Three lower bounds compared for a quadratic-plus-quartic potential on the line

(a) A particle on the line has H = −d²/dx² + V with V = x⁴ − 2x² (ħ²/2m = 1). E₀ is its lowest energy. Bound E₀ by a solvable potential, by a factorization and by Temple's inequality.
(b) As in (a), with V = 2x⁴ − 2x².

Bounds are rounded outwards (lower ones down, upper ones up), and energy variances are rounded up. Gaps, percentages and ratios of misses come from the rounded numbers as printed.

(a) The ground state has no node, so work among even states. By symmetry all formulas are written for x > 0.

The harmonic potential V₀ = x²/4 has levels eₙ = (1/2)(4n + 1). Since
  V − V₀ + 81/64 = x⁴ − 9x²/4 + 81/64 = (x² − 9/8)² ≥ 0
min–max gives E₀ ≥ 1/2 − 81/64 = −49/64.

For real W(x), integrating ‖ψ′ + Wψ‖² by parts gives H = A†A + U, with A = d/dx + W and U = V + W′ − W² (W(0) = 0 leaves no boundary term). As A†A ≥ 0, E₀ ≥ inf U, and a number lies under U if the difference can be written with no negative term. With W = ax², U = (1 − a²)x⁴ − 2x² + 2ax, and inf U is largest near a = 0.677. For W = 2x²/3,
  W′ = 4x/3 and W² = 4x⁴/9
  U = 5x⁴/9 − 2x² + 4x/3
  U + 4/25 = 5x⁴/9 − 2x² + 4x/3 + 4/25 = x(x − 9/8)²(5x/9 + 5/4) + (7/64)(x − 6/5)² + 53x/3840 + 1/400 ≥ 0
so E₀ ≥ −4/25 = −0.16.

Let E₁ be the next level in this sector. The harmonic potential V₀ = 9x²/4 has levels eₙ = (3/2)(4n + 1). Since
  V − V₀ + 289/64 = x⁴ − 17x²/4 + 289/64 = (x² − 17/8)² ≥ 0
min–max gives E₁ ≥ 15/2 − 289/64 = 191/64 > 14/5. If E₁ ≥ ρ, then (H − E₀)(H − ρ) ≥ 0, so a state of mean energy η < ρ and variance σ² gives Temple's bounds η − σ²/(ρ − η) ≤ E₀ ≤ η.

For ψ = (1 + x²)φ with φ = e^(−x²), Hψ = (x⁶ − 5x⁴ + 4x²)φ. Averaging over the normalized φ², ⟨xⁿ⁺²⟩/⟨xⁿ⟩ = (n + 1)/4, so ⟨x²⟩ = 1/4, ⟨x⁴⟩ = 3/16, ⟨x⁶⟩ = 15/64, ⟨x⁸⟩ = 105/256, ⟨x¹⁰⟩ = 945/1024 and ⟨x¹²⟩ = 10395/4096. Then
  ‖ψ‖² = ⟨x⁴ + 2x² + 1⟩ = 3/16 + 1/2 + 1 = 27/16
  (ψ, Hψ) = ⟨x⁸ − 4x⁶ − x⁴ + 4x²⟩ = 105/256 − 15/16 − 3/16 + 1 = 73/256
  ‖Hψ‖² = ⟨x¹² − 10x¹⁰ + 33x⁸ − 40x⁶ + 16x⁴⟩ = 10395/4096 − 4725/512 + 3465/256 − 75/8 + 3 = 1923/4096
so η = (73/256)/(27/16) = 73/432 and σ² = (1923/4096)/(27/16) − (73/432)² = 182/729. Thus E₀ ≥ 73/432 − (182/729)/(14/5 − 73/432) = 6737/90928 > 0.074.

So 0.074 ≤ E₀ ≤ 0.169, a gap of 8.3% of the zero-point energy (1.14). Numerically (uncertified) E₀ ≈ 0.1378. On the same scale the lower bounds −0.766, −0.160 and 0.074 miss it by 79%, 26% and 5.6%, and the upper by 2.7%. Here Temple's inequality comes 0.2978/0.0638 ≈ 4.7 times closer than the factorization.

(b) The harmonic potential V₀ = x² has levels eₙ = 4n + 1. Since
  V − V₀ + 9/8 = 2x⁴ − 3x² + 9/8 = 2(x² − 3/4)² ≥ 0
min–max gives E₀ ≥ 1 − 9/8 = −1/8.

With W = bx² + ax, U = (2 − b²)x⁴ − 2abx³ − (a² + 2)x² + 2bx + a, and inf U is largest near a = 0.461 and b = 0.781. For W = 13x²/16 + 7x/16,
  W′ = 13x/8 + 7/16 and W² = 169x⁴/256 + 91x³/128 + 49x²/256
  U = 343x⁴/256 − 91x³/128 − 561x²/256 + 13x/8 + 7/16
  U − 7/16 = 343x⁴/256 − 91x³/128 − 561x²/256 + 13x/8 = x(x − 1)²(343x/256 + 31/32) + x(x − 51/64)² + 87x/4096 ≥ 0
so E₀ ≥ 7/16 = 0.4375.

The harmonic potential V₀ = 4x² has levels eₙ = 2(4n + 1). Since
  V − V₀ + 9/2 = 2x⁴ − 6x² + 9/2 = 2(x² − 3/2)² ≥ 0
min–max gives E₁ ≥ 10 − 9/2 = 11/2.

For ψ = (1 + x²)φ with φ = e^(−5x²/4), (H − 1)ψ = (2x⁶ − 25x⁴/4 + 13x²/4 − 1/2)φ. Averaging over the normalized φ², ⟨xⁿ⁺²⟩/⟨xⁿ⟩ = (n + 1)/5, so ⟨x²⟩ = 1/5, ⟨x⁴⟩ = 3/25, ⟨x⁶⟩ = 3/25, ⟨x⁸⟩ = 21/125, ⟨x¹⁰⟩ = 189/625 and ⟨x¹²⟩ = 2079/3125. Then
  ‖ψ‖² = ⟨x⁴ + 2x² + 1⟩ = 3/25 + 2/5 + 1 = 38/25
  (ψ, (H − 1)ψ) = ⟨2x⁸ − 17x⁶/4 − 3x⁴ + 11x²/4 − 1/2⟩ = 42/125 − 51/100 − 9/25 + 11/20 − 1/2 = −121/250
  ‖(H − 1)ψ‖² = ⟨4x¹² − 25x¹⁰ + 833x⁸/16 − 341x⁶/8 + 269x⁴/16 − 13x²/4 + 1/4⟩ = 8316/3125 − 189/25 + 17493/2000 − 1023/200 + 807/400 − 13/20 + 1/4 = 8753/25000
so η = 1 + (−121/250)/(38/25) = 259/380 and σ² = (8753/25000)/(38/25) − (121/380)² < 0.129. Thus E₀ ≥ 259/380 − 0.129/(11/2 − 259/380) > 0.6548.

So 0.6548 ≤ E₀ ≤ 0.6816, a gap of 2.3% of the zero-point energy (1.18). Numerically (uncertified) E₀ ≈ 0.67592. On the same scale the lower bounds −0.1250, 0.4375 and 0.6548 miss it by 68%, 20% and 1.8%, and the upper by 0.48%. Here Temple's inequality comes 0.23842/0.02112 ≈ 11 times closer than the factorization.